A gap from dropping squares of the density: one C–N σ bond and one N–H σ bond of allylamine with its C3–N bond stretched to 2.05 Å

Allylamine (C₃H₇N, SMILES C=CCN, with its heavy atoms numbered from the left), with its C3–N bond stretched from 1.46 to 2.05 Å. Bond lengths in Å: N–H10 1.01. We keep 4 electrons in 4 localized RHF/6-31G* orbitals, and freeze the other 28. Filled in the mean field: 1 = σ(N–H10), 2 = σ(C3–N). Empty: 3 = σ*(C3–N), 4 = σ*(N–H10).
H = Σ h_pq E_pq + ½ Σ (pq|rs) (E_pq E_rs − δ_qr E_ps), where E_pq = a†_p↑ a_q↑ + a†_p↓ a_q↓. It is defined by these rounded integrals, in millihartree, with h_pq = h_qp and (pq|rs) = (qp|rs) = (rs|pq). Any others are small, and are set to zero.
h11 = −2383, h22 = −1826, h33 = −1381, h44 = −1340, h12 = −124, h13 = 36, h14 = −219, h23 = 318, h24 = −31, h34 = 30
(11|11) = 769, (11|22) = 426, (11|33) = 394, (11|44) = 679, (22|22) = 536, (22|33) = 510, (22|44) = 399, (33|33) = 545, (33|44) = 372, (44|44) = 662
(12|12) = 25, (13|13) = 21, (14|14) = 169, (23|23) = 166, (24|24) = 16, (34|34) = 16
(11|12) = 8, (11|13) = 3, (11|14) = 51, (11|23) = −146, (11|24) = 23, (22|12) = 31, (22|13) = −24, (22|14) = 90, (22|23) = −48, (33|12) = 20, (33|13) = −19, (33|14) = 89, (33|23) = 6, (33|24) = −4, (33|34) = 4, (44|12) = 1, (44|13) = 6, (44|14) = 14, (44|23) = −136, (44|24) = 18, (44|34) = 5
(12|13) = −22, (12|14) = 15, (12|23) = −9, (12|24) = 13, (12|34) = −14, (13|14) = −7, (13|23) = −1, (13|24) = −13, (13|34) = 15, (14|23) = −57, (14|24) = −11, (14|34) = 9, (23|24) = −3, (23|34) = −6, (24|34) = −15

The aim is a proved window on the lowest singlet level, with a gap that comes from an operator below H whose levels can be written down. The exact low levels and their states were computed first, by diagonalization. No proof relies on them, but they were used to pose the problem, and help to choose where to start, which bounds to try or keep and when to stop. A ket such as |2ud0⟩ is the normalized, spin-adapted configuration with those occupations n1, n2, …, where u and d are single electrons that raise and lower the running spin by ½ (Condon–Shortley phases, creators in orbital order). Numbers are shown rounded, so 0.00 need not be exactly zero, and bounds are rounded outwards. Any number whose inputs aren't all shown comes from unrounded values, and a list of the lowest or largest may stop within a tie.

Setting up
E₁ ≤ E₂ ≤ … are the levels of H on the 20 singlet configurations of 4 electrons.
Measure energies from ⟨2200|H|2200⟩ = 2h11 + 2h22 + (11|11) + (22|22) + 4(11|22) − 2(12|12) = −2·2383 − 2·1826 + 769 + 536 + 4·426 − 2·25 = −5459. The mean field of |2200⟩, F_pq = h_pq + Σ_r n_r [(pq|rr) − ½(pr|rq)], has F11 = −787, F22 = −463, F33 = 240, F44 = 631, F12 = −85 and F34 = 40, with the rest at most 1 in size.
The lowest diagonal energies:
  |2200⟩ at 0
  ⟨2ud0|H|2ud0⟩ = F33 − F22 − (22|33) + 2(23|23) = 240 + 463 − 510 + 2·166 = 525 (σ(C3–N) → σ*(C3–N))
  ⟨u2d0|H|u2d0⟩ = F33 − F11 − (11|33) + 2(13|13) = 240 + 787 − 394 + 2·21 = 675 (σ(N–H10) → σ*(C3–N))
  ⟨2u0d|H|2u0d⟩ = F44 − F22 − (22|44) + 2(24|24) = 631 + 463 − 399 + 2·16 = 727 (σ(C3–N) → σ*(N–H10))
  |2020⟩ at 779

A trial state for E₁
Let ψ be the normalized lowest state in a trial space of selected configurations, with the mean μ (an upper bound), the residual r = (H − μ)ψ and the variance σ² = |r|². Select |2200⟩. Then μ = 0.0 and σ² = 67900. Adding a configuration f, with residual r and Δ = H_ff − μ, should lower μ by the second-order gain √(Δ²/4 + r²) − Δ/2 ≈ r²/Δ. Each addition cancels its share of σ², but brings new residuals.
Candidates to add:
  |2020⟩ (σ(C3–N)² → σ*(C3–N)²): r = 166, Δ = 779, gain 34, share 41%
  |uudd⟩ (σ(N–H10) σ(C3–N) → σ*(C3–N) σ*(N–H10)): r = −76, Δ = 1454, gain 4.0, share 9%
  |udud⟩: r = 70, Δ = 1164, gain 4.2, share 7%
  |0202⟩ (σ(N–H10)² → σ*(N–H10)²): r = 169, Δ = 1889, gain 15, share 42%
Add |2020⟩ and |0202⟩, the best two of these for μ. Then μ = −48.06 and σ² = 10200. If the first level is E and the second is at least β > μ, then ⟨(H − E)(H − β)⟩ ≥ 0 gives Temple's bound E ≥ μ − σ²/(β − μ), whose last term is the loss.

Dropping every square
For any occupations ν, put ρ_pp = n_p − ν_p and, for p < q, ρ_pq = E_pq + E_qp. With a and b running over these pairs, H = c + Σ u_a ρ_a + W, where W = ½ Σ (a|b) ρ_a ρ_b and u_pq = h_pq + Σ_r [ν_r (pq|rr) − ½(pr|rq)]. Any part of W with a positive definite matrix is a sum of squares and can be dropped, as in Onsager's argument.
Take ν from |2200⟩, so that u_pq = F_pq + ½ Σ_r (ν_r − 1)(pr|rq):
  u11 = −787 + ½(769 + 25 − 21 − 169) = −485
  u22 = −463 + ½(25 + 536 − 166 − 16) = −273.5
  u33 = 240 + ½(21 + 166 − 545 − 16) = 53
  u44 = 631 + ½(169 + 16 − 16 − 662) = 384.5
  u12 = −85 + ½(8 + 31 + 1 + 11) = −59.5
  u23 = 0 + ½(−22 − 48 − 6 + 15) = −30.5
  u13 = 2, u14 = 16.5, u24 = 1.5, u34 = 30.5
There W has the mean ½ Σ (pq|pq)⟨ρ_pq²⟩ = 21 + 169 + 166 + 16 = 372, so c = −372. The rounded matrix (a|b) is positive definite, by an exact check, once 0.5 is added to each (pq|pq) with p < q. As ρ_pq² ≤ 4, this shows that W ≥ −½·0.5·4·6 = −6. That leaves the one-electron operator 1139 + Σ u_pq E_pq. Rotating the orbitals to diagonalize u turns its diagonal into −501.0, −260.8, 53.1 and 387.6. The lowest fillings in this sector:
  2200, one singlet: 1139 − 2·500.96 − 2·260.8 = −384.5
  2110, one singlet: −384.5 + 260.8 + 53.1 = −70.6
  1210, one singlet: −384.5 + 501.0 + 53.1 = 169.6
So E₁ ≥ −385 and E₂ ≥ −71. With β = −71, which isn't above μ, there's no bound yet.

Keeping squares within bonds
To keep more, split the orbitals into pieces, and keep back from W some squares within single pieces. Borrow ½ε ρ_pq² for each pair across pieces, with ε the least whole number that makes the rest positive definite given Σ ρ_pp = 0. For such a pair u ρ_pq − ½ε ρ_pq² ≥ −(|u| + ε) m, where m can be n_p + n_q, 2 or 4 − n_p − n_q, and we take these for ν_p + ν_q below, at and above 2. What remains is a sum of independent pieces, whose levels add.
The pieces are (1,4) and (2,3). With nothing kept, ε = 1 and level 2 is β = −149, with the second singlet of (2,3). Each round scans a grid of multiples for each square, and a grid of changes to all of them at once. Each row is the best of one scan.
Changing these multiples of squares, with any others as they were (a negative one is borrowed):
  45(ρ14 − 0.1(ρ44 − ρ11))²: ε = 1, β = −64
  40(ρ23 + 0.2(ρ33 − ρ22))²: ε = 1, β = 17
  −100(ρ11 + ρ44)²: ε = 1, β = −149
  25(ρ14 − 0.1(ρ44 − ρ11))², 25(ρ23 + 0.2(ρ33 − ρ22))² and −50(ρ11 + ρ44)²: ε = 1, β = 6
Keep 40(ρ23 + 0.2(ρ33 − ρ22))². Level 2 then has the second singlet of (2,3).
Changing these multiples of squares:
  15(ρ14 − 0.1(ρ44 − ρ11))²: ε = 2, β = 40
  35(ρ23 + 0.2(ρ33 − ρ22))²: ε = 1, β = −2
  −75(ρ11 + ρ44)²: ε = 1, β = 17
  5(ρ14 − 0.1(ρ44 − ρ11))², 45(ρ23 + 0.2(ρ33 − ρ22))² and −50(ρ11 + ρ44)²: ε = 1, β = 45
Keep 5(ρ14 − 0.1(ρ44 − ρ11))², 45(ρ23 + 0.2(ρ33 − ρ22))² and −50(ρ11 + ρ44)². Level 2 then has the second singlet of (2,3).
Changing these multiples of squares:
  20(ρ14 − 0.1(ρ44 − ρ11))²: ε = 3, β = 62
  40(ρ23 + 0.2(ρ33 − ρ22))²: ε = 1, β = 27
  −75(ρ11 + ρ44)²: ε = 1, β = 39
  10(ρ14 − 0.1(ρ44 − ρ11))², 50(ρ23 + 0.2(ρ33 − ρ22))² and −75(ρ11 + ρ44)²: ε = 5, β = 26
Keep 20(ρ14 − 0.1(ρ44 − ρ11))². Level 2 then has the second singlet of (2,3). Another round finds nothing worth keeping.
Keeping 20(ρ14 − 0.1(ρ44 − ρ11))² + 45(ρ23 + 0.2(ρ33 − ρ22))² − 50(ρ11 + ρ44)², an exact check allows ε = 3. The pairs across pieces take c to −391 and the u_pp to −422.5, −211, 19.5 and 351. Each piece's levels, for 0, 1, 2, … electrons:
  (1,4): 646; 393, 1168; singlets 39, 855, 1591 and triplet 774; 321, 1096; 503
  (2,3): 429; 258, 503; singlets 72, 414, 601 and triplet 238; 66, 311; 46
The lowest sums that can be a singlet:
  nothing excited: −391 + 39 + 72 = −280.0
  the second singlet of (2,3): −391 + 39 + 414 = 62.0
  one electron in (1,4) and three electrons in (2,3): −391 + 392.6 + 66.2 = 67.8
So E₁ ≥ −280 and E₂ ≥ 62. With β = 62, E₁ ≥ −48.06 − 10200/110 = −141.

Keeping the Coulomb terms
For a diagonal bound, keep back C = ½κ Σ (pp|qq) ρ_pp ρ_qq − ½η Σ ρ_pp² from W, and borrow ½ε ρ_pq² for each p < q, with ε large enough that the rest is positive definite given Σ ρ_pp = 0. Since ρ_pq is at most m = 2 − |n_p + n_q − 2| in size, H is at least the diagonal B = c + Σ u_pp ρ_pp + C − Σ |u_pq| m − ½ε Σ m². Scan 21 pairs of κ and η. With β for level 2 of B, these rows have the best pair and some others:
  κ = 0 and η = 0: ε = 0.5, β = −236
  κ = 0.5 and η = 0: ε = 24, β = −362
  κ = 0.8 and η = 0: ε = 235, β = −2219
  κ = 1 and η = 5: ε = 3942, β = −46699
  κ = 1 and η = 10: ε = 1912, β = −22349
  κ = 1 and η = 20: ε = 897.5, β = −10195
  κ = 1 and η = 40: ε = 391.5, β = −4163
With κ = 0 and η = 0, an exact check allows ε = 0.5, and B is lowest in this sector for these occupations:
  2200, one singlet: −372 + 0 + 0 − 101 − 4 = −477
  2110, one singlet: −372 + 326.5 + 0 − 187.5 − 3 = −236
  2020, one singlet: −372 + 653 + 0 − 274 − 4 = 3
So E₁ ≥ −477 and E₂ ≥ −236. With β = −236, which isn't above μ, there's no bound yet.

Giving the squares back to the lowest configurations
On |2200⟩, |2ud0⟩, |2020⟩, |u2d0⟩, |2u0d⟩, |ud20⟩ and |u20d⟩, B is −477, −236, 3, 19, 139, 259 and 307, whereas H_ff is 0, 525, 779, 675, 727, 1105 and 1077. On the rest, B ≥ 378. Of six such sets of lowest configurations that were tried, this one best combines a wide gap with a small matrix.
Let i and j run over a model space, and on the span of the other configurations let H be at least a diagonal matrix with entries b_f > e. Completing the square in their amplitudes folds them into the effective Hamiltonian M_ij = H_ij − Σ_f H_if H_fj/(b_f − e) (Löwdin's partitioning). As H − e has no more negative eigenvalues than M − e, and M falls as e rises, level k is at least the lesser of e and M's k-th eigenvalue.
Fold into |2200⟩, |2ud0⟩, |2020⟩, |u2d0⟩, |2u0d⟩, |ud20⟩ and |u20d⟩, with b_f = B_f and e = 335. This e is a round value near the best one, which was found numerically. The largest terms:
  |20ud⟩: couplings −4.2, −10, 58, −13, −103, −15, 9; H_ff = 1085, b_f − e = 44
  |uudd⟩: couplings −76, −4.9, −99, 7.3, −15, 4.9, 3.7; H_ff = 1454, b_f − e = 202
  |udud⟩: couplings 70, 0, 29, 34, −34, 55, −12; H_ff = 1164, b_f − e = 202
  |u02d⟩: couplings 0, −101, −7.1, 3, 1, 5, 166; H_ff = 1862, b_f − e = 625
  |0220⟩: couplings 21, 31, 25, −31, 0, −74, 21; H_ff = 1834, b_f − e = 178
  |0202⟩: couplings 169, 0, 0, 13, −21, 0, −54; H_ff = 1889, b_f − e = 754
  |0ud2⟩: couplings 0, 169, 0, 11, 7, −9, −101; H_ff = 2420, b_f − e = 1168
Then:
  M11 = 0 − 169²/754 − 76²/202 − 70²/202 − … = −95
  M22 = 525 − 169²/1168 − 101²/625 − 31²/178 − … = 475
  M33 = 779 − 58²/44 − 99²/202 − 169²/1580 − … = 627
  M44 = 675 − 52²/467 − 34²/202 − 31²/178 − … = 652
  M35 = −8 + 58·103/44 − 99·15/202 + 29·34/202 + … = 124
M's lower triangle:
  |2200⟩: −95
  |2ud0⟩: −6, 474.5
  |2020⟩: 121, 82.4, 627
  |u2d0⟩: −9, 66, 32.4, 652
  |2u0d⟩: −2, 12, 124, −42, 461
  |ud20⟩: −8, −1.7, −81, −206, −46, 1049
  |u20d⟩: 15, −60.4, −9, 33, 78, 18, 1013
Its lowest eigenvalues are −117, 377, 413, 608 and 711. So E₂ ≥ 335. With β = 335, E₁ ≥ −48.06 − 10205/383 = −74.8.

Improving the trial state for E₁
Candidates to add:
  |20ud⟩: r = −0.196·58 − 0.977·4.2 = −15.5, Δ = 1133, gain 0.21, share 2%
  |ud20⟩: r = 0.196·106 + 0.977·1.41 = 22.2, Δ = 1153, gain 0.43, share 5%
  |uudd⟩: r = −0.977·76.2 + 0.196·98.7 + 0.085·99 = −46.7, Δ = 1502, gain 1.45, share 21%
  |udud⟩: r = 0.977·70 − 0.196·29 − 0.085·29 = 60.2, Δ = 1212, gain 3.0, share 36%
  |ud02⟩: r = 0.977·15.6 + 0.085·113 = 24.8, Δ = 1702, gain 0.36, share 6%
  |0022⟩ (σ(N–H10)² σ(C3–N)² → σ*(C3–N)² σ*(N–H10)²): r = −0.196·169 − 0.0852·166 = −47.3, Δ = 2728, gain 0.82, share 22%
Add all but |20ud⟩ and |ud20⟩, the best four of these for the window. Then μ = −53.12 and σ² = 1380. So E₁ ≥ −53.12 − 1376/388 = −56.67. Choosing by gain gives μ = −53.16, σ² = 1464, E₁ ≥ −56.94.

Result
The states that were shown but not kept give E₁ ≤ −53.16. So E₁ lies in [−56.67, −53.16], a window of 3.51. Diagonalization gives E₁ = −54.327 and E₂ = 439 (computed).
Temple's loss with each β, for the states with σ² = 10200 and 1376:
  no squares kept, β = −71: no bound
  squares within bonds, β = 62: 93 and 12
  Coulomb terms, β = −236: no bound
  folding, β = 335: 27 and 3.5
  the exact E₂, β = 439: 21 and 2.8

A second case: one C–C π bond and one C–C σ bond of allylamine with its C2–C3 bond stretched to 2.30 Å

Allylamine (C₃H₇N, SMILES C=CCN, with its heavy atoms numbered from the left), with its C2–C3 bond stretched from 1.50 to 2.30 Å. Bond lengths in Å: C1–C2 1.32. We keep 4 electrons in 4 localized RHF/6-31G orbitals, and freeze the other 28. Filled in the mean field: 1 = σ(C2–C3), 2 = π(C1–C2). Empty: 3 = π*(C1–C2), 4 = σ*(C2–C3).
Now H has these integrals:
h11 = −1535, h22 = −1431, h33 = −1183, h44 = −1171, h12 = 3, h13 = −2, h14 = −201, h23 = 150, h34 = −2
(11|11) = 496, (11|22) = 316, (11|33) = 341, (11|44) = 473, (22|22) = 448, (22|33) = 463, (22|44) = 300, (33|33) = 502, (33|44) = 326, (44|44) = 499
(12|12) = 13, (13|13) = 19, (14|14) = 153, (23|23) = 140, (24|24) = 9, (34|34) = 14
(11|12) = −1, (11|13) = 1, (11|14) = 26, (11|23) = −85, (11|34) = 1, (22|14) = 93, (22|23) = 5, (22|34) = 1, (33|14) = 109, (33|23) = −7, (33|34) = 1, (44|12) = −1, (44|13) = 1, (44|14) = −14, (44|23) = −78, (44|34) = 1
(12|13) = −15, (12|14) = 1, (12|24) = 10, (12|34) = −12, (13|24) = −12, (13|34) = 15, (14|23) = −42, (24|34) = −10

The aim is a proved window on the lowest singlet level, with a gap that comes from an operator below H whose levels can be written down. Again the exact levels and states were used to pose the problem, and help to choose where to start, which bounds to try or keep and when to stop.

Setting up
E₁ ≤ E₂ ≤ … are the levels of H on the 20 singlet configurations of 4 electrons.
Measure energies from ⟨2200|H|2200⟩ = 2h11 + 2h22 + (11|11) + (22|22) + 4(11|22) − 2(12|12) = −2·1535 − 2·1431 + 496 + 448 + 4·316 − 2·13 = −3750. The mean field of |2200⟩ has F11 = −420, F22 = −364, F33 = 266 and F44 = 213, with the rest at most 2 in size.
The lowest diagonal energies:
  |2200⟩ at 0
  ⟨2u0d|H|2u0d⟩ = F44 − F22 − (22|44) + 2(24|24) = 213 + 364 − 300 + 2·9 = 295 (π → σ*)
  ⟨u2d0|H|u2d0⟩ = F33 − F11 − (11|33) + 2(13|13) = 266 + 420 − 341 + 2·19 = 383 (σ → π*)
  ⟨2ud0|H|2ud0⟩ = F33 − F22 − (22|33) + 2(23|23) = 266 + 364 − 463 + 2·140 = 447 (π → π*)
  |u20d⟩ at 466, |udud⟩ at 515.5

A trial state for E₁
Select |2200⟩. Then μ = 0.0 and σ² = 49100.
Candidates to add:
  |2020⟩ (π² → π*²): r = 140, Δ = 638, gain 29, share 40%
  |uudd⟩: r = −52, Δ = 782.5, gain 3.4, share 6%
  |udud⟩: r = 54, Δ = 515.5, gain 5.6, share 6%
  |0202⟩ (σ² → σ*²): r = 153, Δ = 675, gain 33, share 48%
Add |2020⟩ and |0202⟩, the best two of these for μ. Then μ = −59.9 and σ² = 6180.

Dropping every square
Take ν from |2200⟩, so that u_pq = F_pq + ½ Σ_r (ν_r − 1)(pr|rq):
  u11 = −420 + ½(496 + 13 − 19 − 153) = −251.5
  u22 = −364 + ½(13 + 448 − 140 − 9) = −208
  u33 = 266 + ½(19 + 140 − 502 − 14) = 87.5
  u44 = 213 + ½(153 + 9 − 14 − 499) = 37.5
  u12 = 1.5, u13 = −0.5, u14 = 18.5, u23 = 3.5, u24 = −0.5, u34 = 1
There W has the mean ½ Σ (pq|pq)⟨ρ_pq²⟩ = 19 + 153 + 140 + 9 = 321, so c = −321. The matrix (a|b) is positive definite, by an exact check, so W ≥ 0. That leaves the one-electron operator 598 + Σ u_pq E_pq. Rotating the orbitals to diagonalize u turns its diagonal into −252.7, −208.0, 87.6 and 38.7. The lowest fillings in this sector:
  2200, one singlet: 598 − 2·252.7 − 2·208.0 = −323.4
  2101, one singlet: −323.44 + 208.0 + 38.66 = −76.8
  1201, one singlet: −323.44 + 252.73 + 38.66 = −32.05
So E₁ ≥ −324 and E₂ ≥ −77. With β = −77, which isn't above μ, there's no bound yet.

Keeping squares within bonds
The pieces are (1,4) and (2,3). With nothing kept, ε = 0 and level 2 is β = −81, with three electrons in (1,4) and one electron in (2,3).
Changing these multiples of squares:
  35(ρ14 − 0.1(ρ44 − ρ11))²: ε = 0, β = −45
  40ρ23²: ε = 0, β = −41
  50(ρ11 + ρ44)²: ε = 0, β = −37
  10(ρ14 − 0.1(ρ44 − ρ11))², 10ρ23² and 50(ρ11 + ρ44)²: ε = 0, β = −11
Keep 10(ρ14 − 0.1(ρ44 − ρ11))², 10ρ23² and 50(ρ11 + ρ44)². Level 2 then has three electrons in (1,4) and one electron in (2,3).
Changing these multiples of squares:
  15(ρ14 − 0.1(ρ44 − ρ11))²: ε = 0, β = −5
  15ρ23²: ε = 0, β = −6
  25(ρ11 + ρ44)²: ε = 0, β = −36
  20(ρ14 − 0.1(ρ44 − ρ11))², 20ρ23² and 25(ρ11 + ρ44)²: ε = 0, β = −15
Keep 15(ρ14 − 0.1(ρ44 − ρ11))². Level 2 then has three electrons in (1,4) and one electron in (2,3). Another round finds nothing worth keeping.
Keeping 15(ρ14 − 0.1(ρ44 − ρ11))² + 10ρ23² + 50(ρ11 + ρ44)², an exact check allows ε = 0. The pairs across pieces take c to −323 and the u_pp to −250, −206.5, 86.5 and 36.5. Each piece's levels, for 0, 1, 2, … electrons:
  (1,4): 701; 315, 603; singlets 27, 348, 608 and triplet 287; 101, 390; 274
  (2,3): 413; 216, 510; singlets 19, 333, 607 and triplet 293; 96, 390; 173
The lowest sums that can be a singlet:
  nothing excited: −323 + 27.04 + 19.25 = −276.7
  three electrons in (1,4) and one electron in (2,3): −323 + 101.1 + 216.5 = −5.4
  the second singlet of (2,3): −323 + 27 + 333 = 37.0
So E₁ ≥ −277 and E₂ ≥ −6. With β = −6, E₁ ≥ −59.9 − 6180/53.9 = −175.
Keeping the Coulomb terms was also tried, and gives β = −77 in the best try (computed), so it isn't used. Treating the lowest few configurations exactly was also tried, and gives β = 127 in the best try (computed), but the simpler bounds above are kept.

Improving the trial state for E₁
Candidates to add:
  |uudd⟩: r = −0.9607·51.96 + 0.20·72.75 + 0.1927·72.75 = −21.35, Δ = 842, gain 0.54, share 7%
  |udud⟩ (σ π → π* σ*): r = 0.961·54 − 0.20·18 − 0.193·18 = 44.8, Δ = 575, gain 3.5, share 32.5%
  |0220⟩: r = 0.961·19 − 0.20·14 − 0.19·13 = 13, Δ = 1104, gain 0.15, share 3%
  |0022⟩ (σ² π² → π*² σ*²): r = −0.19·153 − 0.20·140 = −57, Δ = 1379, gain 2.4, share 53%
Add |udud⟩ and |0022⟩, the best two of these for the window. Then μ = −66.2 and σ² = 555. So E₁ ≥ −66.183 − 554.8/60.18 = −75.5. From here, aim for a window of at most 1 on E₁.
The largest |r| are 14 on |0220⟩, 13 on |u20d⟩ and 9.5 on |u02d⟩. Totals above each cut:
  above 10: two configurations, gain 0.51, share 67%
  above 5: four configurations, gain 0.61, share 88%
  above 3: seven configurations, gain 0.69, share 99.2%
  above 1: nine configurations, gain 0.70, share 99.8%
This step's goal is to bring the window on E₁ below 0.92. Of the cuts on |r| that were tried (10, 5 and 3), take the highest that meets the goal. Add all above 5, and then any whose new residuals are above it, which takes the trial space from five to 11 configurations. Then μ = −66.94 and σ² = 26.2. So E₁ ≥ −66.94 − 26.2/60.9 = −67.38.

Result
So E₁ lies in [−67.38, −66.94], a window of 0.44. Diagonalization gives E₁ = −66.983 and E₂ = 220 (computed).
Temple's loss with each β, for the states with σ² = 6180 and 26.2:
  no squares kept, β = −77: no bound
  squares within bonds, β = −6: 110 and 0.43
  the exact E₂, β = 220: 22 and 0.091